Certified bond orders and charges of a six-site cluster with 10 bonds in the Hubbard model

The six sites have one orbital each, and the 10 bonds are 1–2–3–4–5, 1–4, 1–5, 1–6, 2–6, 3–6 and 4–6. The Hamiltonian is H = −t Σ hᵢⱼ + Σ εᵢnᵢ + U Σ nᵢ↑nᵢ↓, where hᵢⱼ = Σσ (c†ᵢσ cⱼσ + h.c.) hops along a bond. Here t = 1 and U = 4, so energies are in units of t. The site energy εᵢ is 2 on site 6, and 0 elsewhere.

Consider the lowest state of this finite lattice model with six electrons and total spin S = Sᶻ = 0, or the equal mixture if there are several. We bound its expectation values of 12 local operators X, such as h₁₂, n₂, n₆↑n₆↓ and S₁·S₂. A bond's order is ⟨hᵢⱼ⟩/2.

Bounds are rounded outwards (lower ones down, upper ones up, after a tiny safety margin that can shift even round values). Ratios and percentages come from the printed numbers.

The one-electron levels are −3.134, −0.825, 0, 1.070, 2 and 2.890, so six free electrons close a shell below a gap of 1.070. Site by site, the frontier orbitals are (0.50, 0.50, −0.50, −0.50, 0, 0) at 0 and (0.38, −0.28, −0.28, 0.38, −0.71, 0.21) at 1.070. A Lanczos vector of spin 0 over 400 determinants shows that the lowest singlet has ⟨H⟩ ≤ −2.6611, against −1.6765 for the best determinant found, a correlation energy of 0.9846. So that singlet's ⟨X⟩ lies between the least and greatest values over all moments that obey its ceiling on ⟨H⟩, make ⟨A†B⟩ a positive semidefinite matrix, and have ⟨A†Z⟩ = 0 for Z = Σnᵢ − 6 and the total Sᶻ and S⁺. They are also invariant under spin rotations and the symmetry (1↔4, 2↔3). A and B run over 1, cᵢσ, nᵢ, nᵢ↑nᵢ↓, cᵢ↑cᵢ↓ and the spins Sᵢ and the families below, together with adjoints, spin-rotated images and i ↔ j.

level | added | moments | ⟨H⟩ ≥ | room under the ceiling | room/correlation energy | seconds for all X
1 | nᵢ↓cᵢ↑ on the 6 sites | 94 | −3.5183 | 0.8572 | 87% | 1
2 | Sᶻᵢcⱼ↑ + S⁻ᵢcⱼ↓ on the 10 bonds; Sᶻᵢcₖ↑ + S⁻ᵢcₖ↓ on the 5 pairs i, k two bonds apart | 342 | −2.8309 | 0.1698 | 17% | 4.1
3 | c†ᵢσ cⱼσ′ and cᵢσ cⱼσ′ on the 10 bonds; nᵢcⱼ↑ on the 10 bonds; c†ⱼ↓cᵢ↑cᵢ↓ on the 10 bonds | 905 | −2.7297 | 0.0686 | 7.0% | 30
4 | stationarity conditions, ⟨[H, A†B]⟩ = 0, true of any eigenstate, for A and B of the form cᵢ↑ or nᵢ↓cᵢ↑ | 905 | −2.7272 | 0.0661 | 6.7% | 22

Each end of each interval on ⟨X⟩ has its own verified certificate.

X | free electrons | level 1 | level 2 | level 3 | level 4 | symmetry-averaged trial state
h₁₂ | 1.275 | [−0.10, 1.48] | [0.59, 1.24] | [0.780, 1.169] | [0.840, 1.083] | 1.037
h₁₄ | 0.213 | [−0.62, 1.50] | [−0.18, 0.68] | [−0.065, 0.432] | [0.055, 0.340] | 0.134
h₁₅ | 1.226 | [0.13, 1.37] | [0.68, 1.22] | [0.820, 1.155] | [0.908, 1.077] | 1.036
h₁₆ | 0.504 | [−0.17, 1.21] | [0.23, 0.86] | [0.338, 0.745] | [0.426, 0.661] | 0.522
h₂₃ | 0.557 | [−0.57, 1.68] | [−0.08, 0.84] | [0.049, 0.589] | [0.191, 0.509] | 0.270
h₁₂ − h₁₄ | 1.062 | [−1.29, 1.73] | [0.04, 1.24] | [0.446, 1.122] | [0.542, 0.979] | 0.903
n₂ | 1.279 | [0.81, 1.40] | [0.96, 1.25] | [1.017, 1.199] | [1.080, 1.129] | 1.110
n₆ | 0.291 | [0.17, 1.16] | [0.36, 0.83] | [0.436, 0.726] | [0.527, 0.647] | 0.568
n₂↑n₂↓ | 0.409 | [0.00, 0.41] | [0.08, 0.30] | [0.122, 0.262] | [0.160, 0.214] | 0.195
n₆↑n₆↓ | 0.021 | [−0.01, 0.27] | [0.001, 0.100] | [0.0085, 0.0700] | [0.0275, 0.0495] | 0.0332
S₁·S₂ | −0.152 | [−0.70, 0.70] | [−0.37, −0.06] | [−0.317, −0.162] | [−0.297, −0.173] | −0.249
S₁·S₄ | −0.004 | [−0.71, 0.71] | [−0.21, 0.15] | [−0.044, 0.125] | [−0.034, 0.119] | 0.077

Level 2 proves that ⟨h₁₂⟩ > ⟨h₁₄⟩. Level 3 proves that the interaction lowers ⟨S₁·S₂⟩. Level 4 proves that the interaction raises ⟨n₆↑n₆↓⟩. Subtracting level 4's intervals of h₁₂ and h₁₄ would give [0.500, 1.028], 1.21 times as wide as bounding the difference itself. Stationarity narrows the intervals by 9% for S₁·S₄ up to 73% for n₂.

A worse trial state raises the ceiling. At level 3 the interval for h₁₄ then grows like this:

ceiling raised by | room | interval | width/√room
0 | 0.0686 | [−0.065, 0.432] | 1.9
0.07 | 0.1386 | [−0.164, 0.558] | 1.9
0.2 | 0.2686 | [−0.296, 0.744] | 2.0
1 | 1.0686 | [−0.785, 1.536] | 2.2

From the first row to the third, the width goes as the room to the power 0.54, near the ½ expected if the least energy at fixed ⟨X⟩ is quadratic in ⟨X⟩.